Raising a lower bound a few operators at a time: two C–C σ bonds and one lone pair of pyruvic acid with its O3–C2–C4–O5 dihedral at 150°

Pyruvic acid (C₃H₄O₃, SMILES CC(=O)C(=O)O, with its heavy atoms numbered from the left), turned about its C2–C4 bond so that the dihedral O3–C2–C4–O5 is 150° (from 143°). Bond lengths in Å: C1–C2 1.50; C2–C4 1.54. We keep 6 electrons in 5 localized RHF/6-31G orbitals, and freeze the other 40. Filled in the mean field: 1 = σ(C2–C4), 2 = σ(C1–C2), 3 = p(O5). Empty: 4 = σ*(C2–C4), 5 = σ*(C1–C2).

Let a_p and b_p remove an up and a down electron from orbital p, and E_pq = a_p†a_q + b_p†b_q. Then H = Σ h_pq E_pq + ½ Σ (pq|rs) (E_pq E_rs − δ_qr E_ps) is defined by these rounded integrals, with h_pq = h_qp and (pq|rs) = (qp|rs) = (rs|pq). Any others are set to zero. That can drop small repulsion integrals, apart from their mean field, which we add to h. With that and the rounding, this H is only a model of the active space. Energies are in millihartree.
h11 = −2967, h22 = −2747, h33 = −2317, h44 = −1987, h55 = −1702, h12 = −165, h13 = 63, h14 = −61, h15 = 37, h23 = 6, h24 = −77, h25 = 226, h34 = −43, h35 = 12, h45 = 88
(11|11) = 707, (11|22) = 403, (11|33) = 304, (11|44) = 636, (11|55) = 396, (22|22) = 707, (22|33) = 212, (22|44) = 420, (22|55) = 637, (33|33) = 736, (33|44) = 312, (33|55) = 205, (44|44) = 623, (44|55) = 416, (55|55) = 624
(12|12) = 14, (14|14) = 154, (15|15) = 17, (24|24) = 20, (25|25) = 152, (34|34) = 18, (45|45) = 24
(11|12) = 18, (11|13) = 8, (11|14) = −13, (11|15) = 12, (11|24) = 36, (11|25) = −93, (11|34) = 39, (11|45) = −14, (22|12) = 13, (22|13) = 11, (22|14) = 93, (22|15) = −32, (22|24) = −9, (22|25) = −26, (22|34) = 25, (22|35) = −6, (22|45) = −6, (33|12) = 7, (33|13) = −19, (33|14) = −50, (33|24) = 13, (33|25) = −13, (33|34) = −67, (33|45) = −13, (44|12) = 13, (44|13) = 7, (44|14) = 6, (44|15) = 12, (44|24) = 25, (44|25) = −104, (44|34) = 36, (55|12) = 7, (55|13) = 13, (55|14) = 95, (55|15) = −25, (55|24) = −10, (55|25) = −9, (55|34) = 25
(12|14) = 14, (12|15) = −11, (12|24) = 14, (12|25) = −15, (12|45) = −12, (13|14) = 18, (13|25) = −7, (14|15) = −9, (14|24) = −6, (14|25) = −42, (14|34) = 8, (14|45) = 14, (15|24) = −9, (15|25) = −8, (15|45) = 15, (24|25) = −7, (24|45) = −18, (25|34) = −11, (25|45) = −12

E₀ is the lowest energy of this finite-basis H for N↑ = 3 up and N↓ = 3 down electrons. Write u_p = a_p†a_p and d_p = b_p†b_p for the occupations. ⟨H⟩ is linear in the moments, the expectation values of normal-ordered products, which make up the reduced density matrices (RDMs). As H is real, we can take the state to be real, so that a product and its adjoint have the same moment. We also average every state over exchanging up and down, so that ⟨d1⟩ = ⟨u1⟩ and so on. Minimizing ⟨H⟩ over all values of the moments that meet a chosen set of necessary conditions is a semidefinite program, and gives a lower bound (the variational 2-RDM method, or bootstrap).

The N-representability conditions that we impose are:
- Sum rules: ⟨(N↑ − 3)X⟩ = ⟨(N↓ − 3)X⟩ = 0, where X is 1, a_p†a_q or b_p†b_q.
- Box bounds: a product of occupations has a moment between 0 and 1, and any other moment is within ±0.5.
- ⟨A†A⟩ ≥ 0 for each single operator A that is a product of one or two creators or annihilators.
- The square O†O has ⟨O†O⟩ ≥ 0 for every real combination O of the operators in a chosen basis, so that their moment matrix ⟨A†B⟩ is positive semidefinite. It has a block for each way of changing N↑ and N↓, up to exchanging them: a†a (with b†b and 1), a†b, aa, ba, a†a†, a†b†, a and a†. Complete blocks give the P (pair), Q (hole pair) and G (particle–hole) conditions.

This H is small enough to diagonalize, so we do that first. To make a trial state, we take the main kets of the exact lowest state, and optimize and round their amplitudes. This trial state, which we don't normalize, gives an upper bound. In its kets, pq creates the singlet pair a_p†b_q† + a_q†b_p†, and pp creates a_p†b_p†.
ψ = 500|11 22 33⟩ − 40|22 33 44⟩ − 39|11 33 55⟩ + 6|14 25 33⟩ − 4|11 22 44⟩ − 4|11 33 44⟩ − 4|12 33 44⟩ − 4|12 33 55⟩ + 4|13 22 44⟩ + 3|11 25 34⟩ − 3|12 33 45⟩ + 3|22 33 45⟩ − 3|22 33 55⟩ + 3|33 44 55⟩ + 2|11 33 45⟩
Its energy is U ≈ −10291.479, and its correlation energy, counted from its first ket, is 27. The orbitals hold 1.99, 1.99, 2.00, 0.01 and 0.01 electrons. By the gap we mean U minus the lower bound, and by a gain or loss a rise or fall of the lower bound. We also solve with complete blocks beforehand, and use that bound and E₀ to judge our progress and decide when to stop.

We start with the operators that come nearest to annihilating ψ, those whose ⟨A†A⟩ in ψ is under 0.1 times its average over all states with this number and spin:
Block a†a: all but the constant, u1, u2, u3, a4†a1, a4†a2, a4†a3, a5†a1, a5†a2, a5†a3, d1, d2, d3, b4†b1, b4†b2, b4†b3, b5†b1, b5†b2 and b5†b3
Block a†b: all but a4†b1, a4†b2, a4†b3, a5†b1, a5†b2 and a5†b3
Block aa: all but a2a1, a3a1 and a3a2
Block ba: all but b1a1, b2a1, b3a1, b1a2, b2a2, b3a2, b1a3, b2a3 and b3a3
Block a†a†: all but a4†a5†
Block a†b†: all but a4†b4†, a4†b5†, a5†b4† and a5†b5†
Block a: a4, a5
Block a†: a1†, a2†, a3†
The bound is then −10923.

At each step we look for single operators or small groups that would rule out the current minimizer, and shortlist them, mainly by cheap estimates that use ψ. We try each candidate by solving again, and keep the one that raises the bound most per operator. Those that we show or work through are picked afterwards: the winner, and a sample that favours large gains and violations. Choices are made before rounding, and ties or very near ties are broken arbitrarily. Gains, losses and computed bounds follow from the rounded gaps, so a very small gain or loss shows as zero. Moments, matrix entries, weights and other diagnostics are each rounded from unrounded values, so they can disagree in the last digits, or show as zero when small. Numbers are computed in floating point unless they are called proved. Proved bounds are rounded outwards, and the windows between them come from the printed numbers, as do percentages. By the minimizer we mean the optimal moments, taken near their analytic centre if they aren't unique.

In tables, O combines the new operators, and perhaps some already in the basis, so that its square has a negative average at the minimizer.

Steps 1 and 2, showing only what we keep:
step | gap | add | O | ⟨O†O⟩ | in ψ | gain
1 | 632 | a5†a2 | a1†a4 − a5†a2 + b1†b4 − b2†b5 | −2.0 | 0.81 | 362
2 | 270.1 | a4†b4† | a1†b1† + a1†b3† + a3†b3† + a4†b4† | −2.0 | 0.81 | 195.8

The dual solution is a certificate: it writes ⟨H⟩ as the bound plus nonnegative terms, such as weighted squares. A term's slack is its value in ψ, so the slacks add up to the gap and show where the bound, or ψ, falls short. In a tight certificate, an operator's square can therefore have a large weight only if the operator nearly annihilates ψ. A certificate's split into squares isn't unique, so squares that we quote in different places can come from different splits.

Step 3. The gap is 74.3. We try 26 candidates, and show 10.
Slack in each block or other part of the certificate, leaving out any that rounds to zero: box bounds 52, a†a 14, a†b 2, ba 1, a†b† 5.
Terms with most slack, taking at most one from each block: 36(0.5 − ⟨a1†b1†b5a4⟩) has 18; 36(0.5 − ⟨a1†b2†b4a5⟩) has 18.
(a) The minimizer has ⟨a1†b1†b5a4⟩ = 0.5 (0.01 in ψ; coefficient −36 in ⟨H⟩, counting every term with this moment), ⟨a1†b1†b5a5⟩ = −0.5 (−0.01 in ψ; coefficient 34 in ⟨H⟩), ⟨u1d1⟩ = 0.98, ⟨u4d5⟩ = 0.01, ⟨u5d5⟩ = 0.00 and ⟨d5a4†a5⟩ = 0.00. For O = b5a4 − b5a5 − 0.7 b1a1,
⟨O†O⟩ = ⟨u4d5⟩ + ⟨u5d5⟩ + 0.49⟨u1d1⟩ − 2⟨d5a4†a5⟩ − 1.4⟨a1†b1†b5a4⟩ + 1.4⟨a1†b1†b5a5⟩ = 0.01 + 0.00 + 0.48 + 0.00 − 0.70 − 0.70 = −0.91, against 0.48 in ψ.
Adding b1a1 would constrain ⟨a1†b1†b5a4⟩ and ⟨a1†b1†b5a5⟩, whose box-bound terms have slack 18 + 17 = 35. It gains 37.1.
(b) The minimizer has ⟨a1†b2†b4a5⟩ = 0.5 (0.01 in ψ; coefficient −36 in ⟨H⟩), ⟨u1⟩ = 0.98, ⟨u2⟩ = 0.99, ⟨u4⟩ = 0.02, ⟨u5⟩ = 0.01 and ⟨u1d2⟩ = 0.98. For O = a2†b1† − 0.4 a4†b5†,
⟨O†O⟩ = [1 − ⟨u1⟩ − ⟨u2⟩ + ⟨u1d2⟩] + 0.16[1 − ⟨u4⟩ − ⟨u5⟩ + ⟨u4d5⟩] − 0.8⟨a1†b2†b4a5⟩ = 0.01 + 0.16 − 0.40 = −0.23, against 0.15 in ψ.
Adding a4†b5† would constrain ⟨a1†b1†b5a4⟩ and ⟨a1†b2†b4a5⟩, whose box-bound terms have slack 18 + 18 = 36. It gains 36.6.
(c) The minimizer has ⟨u1u5⟩ = 0.01, ⟨u2u4⟩ = 0.02 and ⟨a1†a4†a5a2⟩ = 0.00. For O = b1†b5 − b2†b4 + 0.7 a5†a1,
⟨O†O⟩ = [⟨u5⟩ − ⟨u1u5⟩] + [⟨u4⟩ − ⟨u2u4⟩] + 0.49[⟨u1⟩ − ⟨u1u5⟩] + 2⟨a1†a4†a5a2⟩ + 1.4⟨a1†b1†b5a5⟩ − 1.4⟨a1†b2†b4a5⟩ = 0.00 + 0.00 + 0.48 + 0.00 − 0.70 − 0.70 = −0.92, against 0.47 in ψ.
Adding a5†a1 would constrain ⟨a1†b1†b5a4⟩, ⟨a1†b2†b4a5⟩ and ⟨a1†b1†b5a5⟩, whose box-bound terms have slack 18 + 18 + 17 = 53. It gains 51.1.
Gains from other candidates: a4†a2 → 18.0; b4†b1 → 22.3; b5†b1 → 51.1; a4†b1 → 34.7; a5†b2 → 17.5; a5†b4† → 36.6; a5†b5† → 19.6.
We keep a5†a1, which moves an electron from σ(C2–C4) to σ*(C1–C2).

Step 4. The gap is 23.16. We try 28 candidates, and show 8.
(a) The minimizer has ⟨u2d5⟩ = 0.005 (0.001 in ψ) and ⟨a2†b2†b5a5⟩ = −0.098 (−0.077 in ψ; coefficient 304 in ⟨H⟩). For A = a2†b5, B = a5†b2 and C = a4†b1,
⟨A†A⟩ = ⟨u5⟩ − ⟨u2d5⟩ = 0.0066
⟨A†B⟩ = −⟨a2†b2†b5a5⟩ = 0.098, ⟨B†B⟩ = ⟨u2⟩ − ⟨u2d5⟩ = 0.98
⟨A†C⟩ = −⟨a1†b2†b4a5⟩ = −0.042, ⟨B†C⟩ = −⟨a1†b5†b4a2⟩ = 0.00, ⟨C†C⟩ = ⟨u1⟩ − ⟨u1d4⟩ = 0.98
So O = A − 0.1B + 0.04C has ⟨O†O⟩ = −0.0050, against 0.0017 in ψ.
Adding a4†b1 and a5†b2 gains 2.93, and separately they gain 0.88 and 1.40.
(b) The minimizer has ⟨a1†b2†b5a4⟩ = 0.10 (0.02 in ψ; coefficient −168 in ⟨H⟩). For A = b1†b4, B = b2†b5, C = a4†a1 and D = a5†a2,
⟨A†A⟩ = ⟨u4⟩ − ⟨u1u4⟩ = 0.017
⟨A†B⟩ = −⟨a1†a5†a4a2⟩ = −0.009, ⟨B†B⟩ = ⟨u5⟩ − ⟨u2u5⟩ = 0.011
⟨A†C⟩ = ⟨a1†b1†b4a4⟩ = −0.126, ⟨B†C⟩ = ⟨a1†b2†b5a4⟩ = 0.104, ⟨C†C⟩ = ⟨u1⟩ − ⟨u1u4⟩ = 0.98
⟨A†D⟩ = ⟨a1†b2†b5a4⟩ = 0.104, ⟨B†D⟩ = ⟨a2†b2†b5a5⟩ = −0.098, ⟨C†D⟩ = −⟨a1†a5†a4a2⟩ = −0.01, ⟨D†D⟩ = ⟨u2⟩ − ⟨u2u5⟩ = 0.99
So O = A − B + 0.2C − 0.2D has ⟨O†O⟩ = −0.047, against 0.022 in ψ.
Adding a4†a1 gains 9.40.
Gains from other candidates: b4†b1 → 4.83; b5†b2 → 2.13; b1a1 → 3.48; b1a2 → 0.27; a4†b5† and a5†b4† → 2.97; a5†b5† → 2.98.
We keep a4†a1, which moves an electron from σ(C2–C4) to σ*(C2–C4). To see why b1†b4 and a4†a1 go together, note that b1†b4|22 33 44⟩ = a4†a1|11 22 33⟩. These kets have amplitudes −40 and 500 in ψ, so they cancel in b1†b4 + 0.08 a4†a1. Its square averages to 0.00063 in ψ, against 0.0070 for b1†b4 alone. The new certificate has a4†a1 in the square of b1†b4 − 0.84 b2†b5 − 0.32 a2†a5 + 0.13 a4†a1 + …, with weight 467, and its cross terms with a4†a1 supply −105 of the coefficient −168 of ⟨a1†b2†b5a4⟩ in ⟨H⟩.

Step 5. The gap is 13.76. We try 29 candidates, and show 8.
Slack by part: a†a 9.0, a†b 2.8, ba 0.1, a†a† 0.2, a†b† 1.7.
Terms with most slack: the square of b2†b5 − 0.34 b1†b4 − 0.22 a1†a4 − 0.21 b2†b4 + … with weight 996 has 3.6; the square of a1†b1 + 0.73 a4†b5 − 0.65 a1†b2 − 0.49 a1†b5 + … with weight 291 has 1.6; the square of a1†b1† + 0.23 a2†b2† + 0.22 a3†b3† + 0.19 a1†b3† + … with weight 731 has 1.3.
The off-diagonal moments that lower the minimizer's energy most, relative to ψ, are ⟨a1†a2†a5a4⟩ = 0.07 (0.01 in ψ; coefficient −132 in ⟨H⟩), ⟨a2†b2†b5a5⟩ = −0.101 (−0.077 in ψ; coefficient 304 in ⟨H⟩), ⟨a1†b1†b4a4⟩ = −0.100 (−0.079 in ψ; coefficient 308 in ⟨H⟩) and ⟨a1†b2†b4a5⟩ = 0.07 (0.01 in ψ; coefficient −36 in ⟨H⟩).
The minimizer has ⟨a1†b2†b4a5⟩ = 0.07 (0.01 in ψ; coefficient −36 in ⟨H⟩). For A = a2†b5, B = a1†b4, C = a5†b2 and D = a4†b1,
⟨A†A⟩ = ⟨u5⟩ − ⟨u2d5⟩ = 0.004
⟨A†B⟩ = −⟨a1†b5†b4a2⟩ = 0.000, ⟨B†B⟩ = ⟨u4⟩ − ⟨u1d4⟩ = 0.010
⟨A†C⟩ = −⟨a2†b2†b5a5⟩ = 0.101, ⟨B†C⟩ = −⟨a1†b2†b4a5⟩ = −0.066, ⟨C†C⟩ = ⟨u2⟩ − ⟨u2d5⟩ = 0.98
⟨A†D⟩ = −⟨a1†b2†b4a5⟩ = −0.07, ⟨B†D⟩ = −⟨a1†b1†b4a4⟩ = 0.10, ⟨C†D⟩ = −⟨a1†b5†b4a2⟩ = 0.00, ⟨D†D⟩ = ⟨u1⟩ − ⟨u1d4⟩ = 0.99
So O = A − 0.8B − 0.2C + 0.1D has ⟨O†O⟩ = −0.032, against 0.015 in ψ.
Adding a4†b1 and a5†b2 gains 2.72, and separately they gain 0.98 and 1.65.
Other candidates:
add | O | ⟨O†O⟩ | in ψ | gain
a4†a2 | a1†a5 − 0.9 b1†b5 + 0.1 a4†a2 | −0.0053 | 0.0073 | 1.54
b4†b1 | a1†a4 − b2†b5 − 0.2 a5†a2 + 0.2 b4†b1 | −0.025 | 0.025 | 4.64
b4†b2, b5†b1 | a2†a4 − 0.9 b2†b4 + 0.1 a5†a1 − 0.1 b5†b1 + 0.03 b4†b2 | −0.013 | 0.014 | 2.95
b5†b1 | a2†a4 − b2†b4 + 0.14 a5†a1 − 0.1 b5†b1 | −0.014 | 0.022 | 1.39
b5†b2 | a2†a5 − b1†b4 − 0.2 a4†a1 + 0.2 b5†b2 | −0.025 | 0.025 | 4.92
b2a2 | b5a5 + 0.1 b2a2 | −0.0092 | 0.00065 | 1.44
a5†b5† | a2†b2† + 0.1 a5†b5† | −0.0079 | 0.00058 | 2.69
We keep b5†b2, which moves an electron from σ(C1–C2) to σ*(C1–C2). Note that a2†a5|11 33 55⟩ = b5†b2|11 22 33⟩. These kets have amplitudes −39 and 500 in ψ, so they cancel in a2†a5 + 0.078 b5†b2. Its square averages to 0.00062 in ψ, against 0.0066 for a2†a5 alone. The new certificate has b5†b2 in the square of a2†a5 − 0.6 b1†b4 + 0.25 b2†b5 + 0.11 b5†b2 + …, with weight 614, and its cross terms with b5†b2 supply −80 of the coefficient −132 of ⟨a1†a2†a5a4⟩ in ⟨H⟩.

Step 6. The gap is 8.84. We try 30 candidates, and show 9.
Slack by part: a†a 4.9, a†b 1.8, ba 0.3, a†a† 0.3, a†b† 1.5.
Terms with most slack: the square of b3†b1 + 0.83 b1†b5 − 0.68 b3†b2 − 0.67 b1†b4 + … with weight 163 has 1.7; the square of a1†b1† + 0.37 a2†b2† + 0.35 a3†b3† + 0.13 a4†b4† + … with weight 431 has 1.2.
Off the diagonal, the energy is lowered most by ⟨d1a2†a5⟩ = 0.022 (0.000 in ψ; coefficient −372 in ⟨H⟩), ⟨a2†b2†b5a5⟩ = −0.099 (−0.077 in ψ; coefficient 304 in ⟨H⟩), ⟨u1a2†a5⟩ = 0.019 (0.000 in ψ; coefficient −328 in ⟨H⟩) and ⟨a1†b1†b4a4⟩ = −0.094 (−0.079 in ψ; coefficient 308 in ⟨H⟩).
add | O | ⟨O†O⟩ | in ψ | gain
u1, u2 | d4 − 0.9 u5 + 0.7 u1 − 0.7 u2 | −0.011 | 0.0023 | 3.25
u1, u2, d2 | u4 − 0.9 d5 + 0.8 u1 − 0.65 d2 − 0.12 u2 | −0.011 | 0.0021 | 3.26
a4†b1, a5†b2 | a2†b5 − 0.9 a1†b4 + 0.1 a4†b1 − 0.1 a5†b2 | −0.020 | 0.0008 | 1.19
a4†b2 | a2†b4 − 0.06 a4†b2 | −0.0028 | 0.0031 | 0.85
a5†b1 | a2†b4 + 0.4 a1†b1 + 0.1 a1†b4 + 0.02 a5†b1 | −0.00032 | 0.00025 | 0.13
b1a1 | b4a4 + 0.1 b1a1 | −0.0073 | 0.00078 | 2.40
b2a2 | b5a5 + 0.7 b4a4 + 0.1 b2a2 | −0.014 | 0.0045 | 1.21
a4†b5† | a2†b1† + 0.9 a3†b2† − 0.4 a5†b1† − 0.06 a4†b5† | −0.0019 | 0.0039 | 0.19
a5†b5† | a2†b2† + 0.1 a5†b5† + 0.06 a4†b4† | −0.0071 | 0.0032 | 2.74
We keep a5†b5†, which puts a pair into σ*(C1–C2). Note that a2†b2†|11 33 55⟩ = a5†b5†|11 22 33⟩. These kets have amplitudes −39 and 500 in ψ, so they cancel in a2†b2† + 0.078 a5†b5†. Its square averages to 0.00010 in ψ, against 0.0061 for a2†b2† alone. The new certificate has a5†b5† in the square of a2†b2† + 0.18 a1†b1† − 0.12 a1†b2† + 0.1 a5†b5† + …, with weight 618, and its cross terms with a5†b5† supply 120 of the coefficient 304 of ⟨a2†b2†b5a5⟩ in ⟨H⟩.

Step 7. The gap is 6.10. We try 30 candidates, and show 11.
Slack by part: a†a 3.9, a†b 0.8, ba 0.1, a†a† 0.3, a†b† 1.0.
Terms with most slack: the square of b3†b1 + 0.81 a3†a1 − 0.64 a2†a5 − 0.63 b1†b4 + … with weight 172 has 1.7; the square of a2†b2† + 0.43 a3†b3† + 0.41 a1†b1† + 0.4 a1†b4† + … with weight 326 has 0.6.
(a) The minimizer has ⟨u5d5⟩ = 0.0019 (0.006 in ψ), ⟨a2†b2†b5a5⟩ = −0.090 (−0.077 in ψ; coefficient 304 in ⟨H⟩) and ⟨u2d2⟩ = 0.99. For O = b5a5 + 0.1 b2a2,
⟨O†O⟩ = ⟨u5d5⟩ + 0.01⟨u2d2⟩ + 0.2⟨a2†b2†b5a5⟩ = 0.0019 + 0.0099 − 0.0180 = −0.0062, against 0.00065 in ψ.
Adding b2a2 gains 1.71.
(b) The minimizer has ⟨a1†b2†b4a5⟩ = 0.05 (0.01 in ψ; coefficient −36 in ⟨H⟩) and ⟨u1d2⟩ = 0.982 (0.987 in ψ). For A = a2†b1† and B = a4†b5†,
⟨A†A⟩ = 1 − ⟨u1⟩ − ⟨u2⟩ + ⟨u1d2⟩ = 0.0006
⟨A†B⟩ = ⟨a1†b2†b4a5⟩ = 0.051, ⟨B†B⟩ = 1 − ⟨u4⟩ − ⟨u5⟩ + ⟨u4d5⟩ = 0.99
So O = A − 0.05B has ⟨O†O⟩ = −0.0020, against 0.0024 in ψ.
Adding a4†b5† gains 0.79.
Gains from other candidates: u1 and u2 → 2.50; u3 → 0.14; b4†b2 → 0.53; a4†b1 and a5†b2 → 0.85; a4†b2 → 0.10; a5†b2 → 0.32; b1a1 → 1.43; b2a1 → 0.06; a5†b4† → 0.79.
We keep b2a2, which takes a pair from σ(C1–C2). Note that b5a5|11 33 55⟩ = b2a2|11 22 33⟩. These kets have amplitudes −39 and 500 in ψ, so they cancel in b5a5 + 0.078 b2a2. Its square averages to 0.00016 in ψ, against 0.0062 for b5a5 alone. The new certificate has b2a2 in the square of b5a5 + 0.15 b4a4 + 0.12 b5a2 + 0.09 b2a2 + …, with weight 421, and its cross terms with b2a2 supply 72 of the coefficient 304 of ⟨a2†b2†b5a5⟩ in ⟨H⟩.

Step 8. The gap is 4.39. We try 26 candidates, and show 10.
Slack by part: a†a 2.56, a†b 0.54, ba 0.38, a†a† 0.28, a†b† 0.63.
Off the diagonal, the energy is lowered most by ⟨a1†a4⟩ = 0.014 (0.000 in ψ; coefficient −244 in ⟨H⟩), ⟨d3a1†a4⟩ = 0.014 (0.000 in ψ; coefficient −200 in ⟨H⟩) and ⟨u3a1†a4⟩ = 0.014 (0.000 in ψ; coefficient −200 in ⟨H⟩).
add | O | ⟨O†O⟩ | in ψ | gain
a4†a2 | b1†b5 − 0.7 a3†a5 − 0.7 b2†b4 − 0.1 a4†a2 + 0.05 a5†a1 | −0.0034 | 0.0088 | 0.73
a4†a3 | b3†b4 + 0.7 b1†b4 + 0.08 a4†a1 + 0.03 a4†a3 − 0.03 a5†a2 − 0.03 b5†b2 | −0.00061 | 0.0010 | 0.72
d3 | b1†b4 + 0.3 a2†a5 + 0.25 b2†b5 + 0.22 a1†a4 + 0.08 a4†a1 − 0.02 d3 | −0.00015 | 0.00081 | 0.17
b4†b2 | b3†b5 − 0.9 a1†a5 − 0.2 b4†b5 + 0.08 b4†b2 | −0.0023 | 0.0052 | 0.71
a4†b1, a5†b2 | a1†b4 − 0.9 a2†b5 − 0.1 a4†b1 + 0.1 a5†b2 | −0.020 | 0.0009 | 1.29
a4†b2 | a3†b2 + 0.9 a3†b5 − 0.5 a4†b5 − 0.4 a2†b4 + 0.03 a4†b2 | −0.00034 | 0.0017 | 0.04
a5†b2 | a2†b5 − 0.8 a1†b4 − 0.1 a5†b2 | −0.0035 | 0.0052 | 0.52
b1a1 | b4a4 + 0.1 b1a1 | −0.0022 | 0.00078 | 0.58
a4†a5† | a2†a3† − 0.9 a1†a4† + 0.4 a1†a5† − 0.4 a2†a4† + 0.04 a4†a5† | −0.00086 | 0.0019 | 0.16
a4†b5†, a5†b4† | a1†b2† + a2†b1† − 0.1 a4†b5† − 0.1 a5†b4† | −0.0076 | 0.012 | 0.93
We keep a4†a2, which moves an electron from σ(C1–C2) to σ*(C2–C4).

Step 9. The gap is 3.66. We try 30 candidates, and show 6.
add | O | ⟨O†O⟩ | in ψ | gain
u2, d1 | d4 − 0.9 u5 − 0.8 u2 + 0.8 d1 | −0.0024 | 0.0011 | 0.58
a4†a3 | b2†b5 − 0.9 b1†b4 − 0.9 b3†b4 − 0.11 a4†a1 + 0.1 a5†a2 − 0.05 a4†a3 | −0.0010 | 0.0015 | 0.52
b4†b2 | b1†b5 − 0.7 a1†a5 − 0.6 b2†b4 − 0.06 a4†a2 + 0.05 b4†b2 + 0.04 a5†a1 | −0.00084 | 0.0039 | 0.15
a4†b1, a5†b2 | a1†b4 − 0.9 a2†b5 − 0.1 a4†b1 + 0.1 a5†b2 | −0.016 | 0.0009 | 0.74
b1a1 | b4a4 + 0.1 b1a1 | −0.0028 | 0.00078 | 0.41
a4†b5†, a5†b4† | a1†b2† + a2†b1† − 0.1 a4†b5† − 0.07 a5†b4† | −0.0050 | 0.0083 | 0.46
We keep a4†a3, which moves an electron from p(O5) to σ*(C2–C4).

Step 10. The gap is 3.14. We try 30 candidates, and show 11.
Slack by part: a†a 1.89, a†b 0.30, ba 0.42, a†a† 0.26, a†b† 0.27.
Terms with most slack: the square of b1†b5 − 0.86 b2†b4 − 0.54 a3†a5 + 0.41 a4†a5 + … with weight 129 has 0.9; the square of b5a5 + 0.14 b4a4 + 0.09 b4a1 + 0.09 b1a4 + … with weight 386 has 0.23.
(a) The minimizer has ⟨a1†b2†b4a5⟩ = 0.05 (0.01 in ψ; coefficient −36 in ⟨H⟩). For A = a2†b1† and B = a4†b5†,
⟨A†A⟩ = 1 − ⟨u1⟩ − ⟨u2⟩ + ⟨u1d2⟩ = 0.0021
⟨A†B⟩ = ⟨a1†b2†b4a5⟩ = 0.054, ⟨B†B⟩ = 1 − ⟨u4⟩ − ⟨u5⟩ + ⟨u4d5⟩ = 0.99
So O = A − 0.05B has ⟨O†O⟩ = −0.00083, against 0.0024 in ψ.
Adding a4†b5† gains 0.23.
(b) The minimizer has ⟨a1†b2†b4a5⟩ = 0.054 (0.01 in ψ; coefficient −36 in ⟨H⟩), ⟨d5a4†a5⟩ = −0.00083 (−0.0002 in ψ; coefficient 0 in ⟨H⟩), ⟨a2†b2†b5a5⟩ = −0.0810 (−0.077 in ψ; coefficient 304 in ⟨H⟩), ⟨u1d2⟩ = 0.99, ⟨u2d2⟩ = 0.991, ⟨u4d5⟩ = 0.0040, ⟨u5d5⟩ = 0.00672, ⟨d2a1†a2⟩ = 0.000, ⟨a1†b2†b5a5⟩ = 0.0149 and ⟨a2†b2†b5a4⟩ = 0.0111. For O = b5a5 + 0.5 b4a5 + 0.08 b2a2 − 0.04 b2a1,
⟨O†O⟩ = ⟨u5d5⟩ + 0.25⟨u4d5⟩ + 0.0064⟨u2d2⟩ + 0.0016⟨u1d2⟩ + ⟨d5a4†a5⟩ + 0.16⟨a2†b2†b5a5⟩ − 0.08⟨a1†b2†b5a5⟩ + 0.08⟨a2†b2†b5a4⟩ − 0.04⟨a1†b2†b4a5⟩ − 0.0064⟨d2a1†a2⟩ = 0.01565 (diagonal) − 0.01625 (cross terms) = −0.00060, against 0.0012 in ψ.
Adding b2a1 gains 0.17.
(c) The minimizer has ⟨u4d4⟩ = 0.0039 (0.0067 in ψ), ⟨a1†b1†b4a4⟩ = −0.084 (−0.079 in ψ; coefficient 308 in ⟨H⟩) and ⟨u1d1⟩ = 0.99. For O = b4a4 + 0.1 b1a1,
⟨O†O⟩ = ⟨u4d4⟩ + 0.01⟨u1d1⟩ + 0.2⟨a1†b1†b4a4⟩ = 0.0039 + 0.0099 − 0.0168 = −0.0030, against 0.00078 in ψ.
Adding b1a1 gains 0.47.
Gains from other candidates: the constant → 0.09; u1 and u2 → 0.70; d1 → 0.09; d1 and d2 → 0.70; d2 → 0.08; b4†b2 → 0.17; a4†b1 and a5†b2 → 0.83; b1a2 → 0.17.
We keep b1a1, which takes a pair from σ(C2–C4). Note that b4a4|22 33 44⟩ = b1a1|11 22 33⟩. These kets have amplitudes −40 and 500 in ψ, so they cancel in b4a4 + 0.08 b1a1. Its square averages to 0.00038 in ψ, against 0.0067 for b4a4 alone. The new certificate has b1a1 in the square of b4a4 + 0.46 b5a5 − 0.22 b4a1 + 0.09 b1a1 + …, with weight 172, and its cross terms with b1a1 supply 15 of the coefficient 34 of ⟨a1†b1†b5a5⟩ in ⟨H⟩.

Step 11. The gap is 2.666. We try 29 candidates, and show 10.
(a) The minimizer has ⟨a1†b2†b4a5⟩ = 0.05 (0.01 in ψ; coefficient −36 in ⟨H⟩). For A = a1†b4, B = a2†b5, C = a4†b1 and D = a5†b2,
⟨A†A⟩ = ⟨u4⟩ − ⟨u1d4⟩ = 0.007
⟨A†B⟩ = −⟨a1†b5†b4a2⟩ = −0.0004, ⟨B†B⟩ = ⟨u5⟩ − ⟨u2d5⟩ = 0.007
⟨A†C⟩ = −⟨a1†b1†b4a4⟩ = 0.083, ⟨B†C⟩ = −⟨a1†b2†b4a5⟩ = −0.054, ⟨C†C⟩ = ⟨u1⟩ − ⟨u1d4⟩ = 0.99
⟨A†D⟩ = −⟨a1†b2†b4a5⟩ = −0.054, ⟨B†D⟩ = −⟨a2†b2†b5a5⟩ = 0.081, ⟨C†D⟩ = −⟨a1†b5†b4a2⟩ = 0.00, ⟨D†D⟩ = ⟨u2⟩ − ⟨u2d5⟩ = 0.99
So O = A − B − 0.1C + 0.1D has ⟨O†O⟩ = −0.020, against 0.0005 in ψ.
Adding a4†b1 and a5†b2 gains 0.782, and separately they gain 0.256 and 0.277.
(b) The minimizer has ⟨a1†b2†b4a5⟩ = 0.05 (0.01 in ψ; coefficient −36 in ⟨H⟩). For A = a1†b4, B = a2†b5 and C = a4†b1,
⟨A†A⟩ = ⟨u4⟩ − ⟨u1d4⟩ = 0.0073
⟨A†B⟩ = −⟨a1†b5†b4a2⟩ = −0.0004, ⟨B†B⟩ = ⟨u5⟩ − ⟨u2d5⟩ = 0.0071
⟨A†C⟩ = −⟨a1†b1†b4a4⟩ = 0.083, ⟨B†C⟩ = −⟨a1†b2†b4a5⟩ = −0.054, ⟨C†C⟩ = ⟨u1⟩ − ⟨u1d4⟩ = 0.99
So O = A − 0.6B − 0.1C has ⟨O†O⟩ = −0.0028, against 0.0031 in ψ.
Adding a4†b1 gains 0.256.
Gains from other candidates: u1 and u2 → 0.347; b4†b1 → 0.100; b4†b2 → 0.133; a5†b2 → 0.277; b2a1 and b1a2 → 0.278; a4†b5† → 0.125; a4†b5† and a5†b4† → 0.291; a5†b4† → 0.125.
We keep a4†b1 and a5†b2.

Step 12. The gap is 1.884. We try 30 candidates, and show 9.
Slack by part: a†a 0.88, a†b 0.16, ba 0.26, a†a† 0.21, a†b† 0.37.
Terms with most slack: the square of b1†b4 − 0.53 b2†b5 + 0.41 a4†a5 + 0.38 b2†b1 + … with weight 147 has 0.43; the square of a2†a5† + 0.79 a1†a4† + 0.05 a1†a2† + 0.05 a1†a5† + … with weight 676 has 0.18; the square of a1†b4† + a4†b1† − 0.72 a3†b4† − 0.72 a4†b3† + … with weight 132 has 0.18.
add | O | ⟨O†O⟩ | in ψ | gain
u1, u2 | d5 − 0.9 u1 + 0.9 u2 − 0.9 u4 − 0.4 a2†a1 + 0.3 a5†a4 | −0.00052 | 0.0021 | 0.754
u1, d2 | u1 + u4 − d2 − d5 | −0.0015 | 0.00095 | 0.743
u2, d1 | u2 + u5 − d1 − d4 | −0.0015 | 0.00095 | 0.741
b4†b1 | a1†a4 + b1†b4 + 0.08 a4†a1 + 0.08 b4†b1 − 0.04 a5†a2 − 0.04 b5†b2 | −0.00034 | 0.00059 | 0.175
a5†b1 | a2†b4 + 0.6 a2†b5 + 0.3 a1†b4 − 0.04 a5†b2 + 0.03 a5†b1 | −0.00041 | 0.00026 | 0.043
a2a1 | a5a2 − 0.2 a5a1 + 0.14 a4a2 + 0.01 a2a1 | −0.000066 | 0.00021 | 0.014
b2a1 | b5a5 + 0.5 b5a4 + 0.08 b2a2 − 0.02 b2a1 | −0.00029 | 0.00017 | 0.123
a4†b5† | a1†b1† + 0.5 a1†b2† − 0.3 a2†b5† + 0.08 a4†b4† − 0.02 a4†b5† | −0.00020 | 0.00019 | 0.105
a5†b4† | a1†b1† + 0.5 a2†b1† − 0.3 a5†b2† + 0.08 a4†b4† − 0.02 a5†b4† | −0.00020 | 0.00019 | 0.105
We keep u1 and u2.

Step 13. The gap is 1.130. We try 25 candidates, and show 7.
add | O | ⟨O†O⟩ | in ψ | gain
b4†b1 | a1†a4 + b1†b4 + 0.08 a4†a1 + 0.08 b4†b1 − 0.03 a5†a2 − 0.03 b5†b2 | −0.00077 | 0.00037 | 0.196
b4†b2 | b1†b5 − 0.6 b2†b4 + 0.4 a2†a4 − 0.02 a4†a2 + 0.02 a5†a1 + 0.02 b4†b2 | −0.00014 | 0.00034 | 0.058
b5†b1 | b2†b4 − 0.64 b1†b5 + 0.34 a1†a5 + 0.03 a4†a2 + 0.02 b5†b1 − 0.018 a5†a1 | −0.000070 | 0.00050 | 0.070
a4†b3 | a3†b4 − 0.1 a1†b4 − 0.01 a4†b3 | −0.000060 | 0.000010 | 0.020
b2a1, b1a2 | b5a5 + 0.7 b5a4 + 0.7 b4a5 + 0.07 b2a2 − 0.03 b2a1 − 0.03 b1a2 | −0.00085 | 0.00012 | 0.048
b1a2 | b5a5 + 0.4 b4a4 + 0.4 b4a5 + 0.08 b2a2 + 0.04 b1a1 − 0.02 b1a2 | −0.00018 | 0.00025 | 0.023
a4†b5† | a1†b1† + 0.9 a2†b2† + 0.3 a1†b2† + 0.09 a4†b4† + 0.08 a5†b5† − 0.02 a4†b5† | −0.00010 | 0.00023 | 0.031
We keep b4†b1, which moves an electron from σ(C2–C4) to σ*(C2–C4).

With 15 operators added, the bound is −10292.413 and the gap is 0.934. We stop here, because little is left to gain in this way.

Gains from completing one block: a†a → 0.187; a†b → 0.030; aa → 0.000; ba → 0.054; a†a† → 0.002; a†b† → 0.049.
Completing every block, which gives all of P, Q and G, would leave a gap of 0.647. Adding the T1 and T2 conditions as well, ⟨O†O + OO†⟩ ≥ 0 for every cubic O, would leave 0.086.

The sum-of-squares certificate for the conditions that we chose, rounded to rational numbers and verified in exact arithmetic, proves E₀ ≥ −10292.414. These are some of its main squares:
weight | operator | slack
1141 | b1†b4 + 0.19 a1†a4 + 0.17 b3†b4 − 0.15 a2†a5 + … | 0.10
808 | b2†b5 + 0.42 a2†a5 + 0.34 a3†a4 − 0.26 b3†b4 + … | 0.12
366 | a1†b1† − 0.36 a1†b3† − 0.36 a3†b1† + 0.21 a2†b2† + … | 0.05
342 | a2†b2† + 0.1 a1†b3† + 0.1 a3†b1† + 0.08 a5†b5† + … | 0.03
320 | u2 − u1 + 0.87 u5 − 0.72 u4 + … | 0.33
276 | a2†a5 − 0.64 b3†b4 + 0.47 b1†b5 − 0.42 a2†a4 + … | 0.05
Since b1†b4 puts an electron into the nearly full σ(C2–C4), it nearly annihilates ψ, and its square averages to only 0.0070 there.

With the trial state, we have proved −10292.414 ≤ E₀ ≤ −10291.479, a window of 0.935, or 3.5% of ψ's correlation energy. Our earlier diagonalization gave E₀ ≈ −10291.565, so the lower bound is off by 0.849 and the upper by 0.086.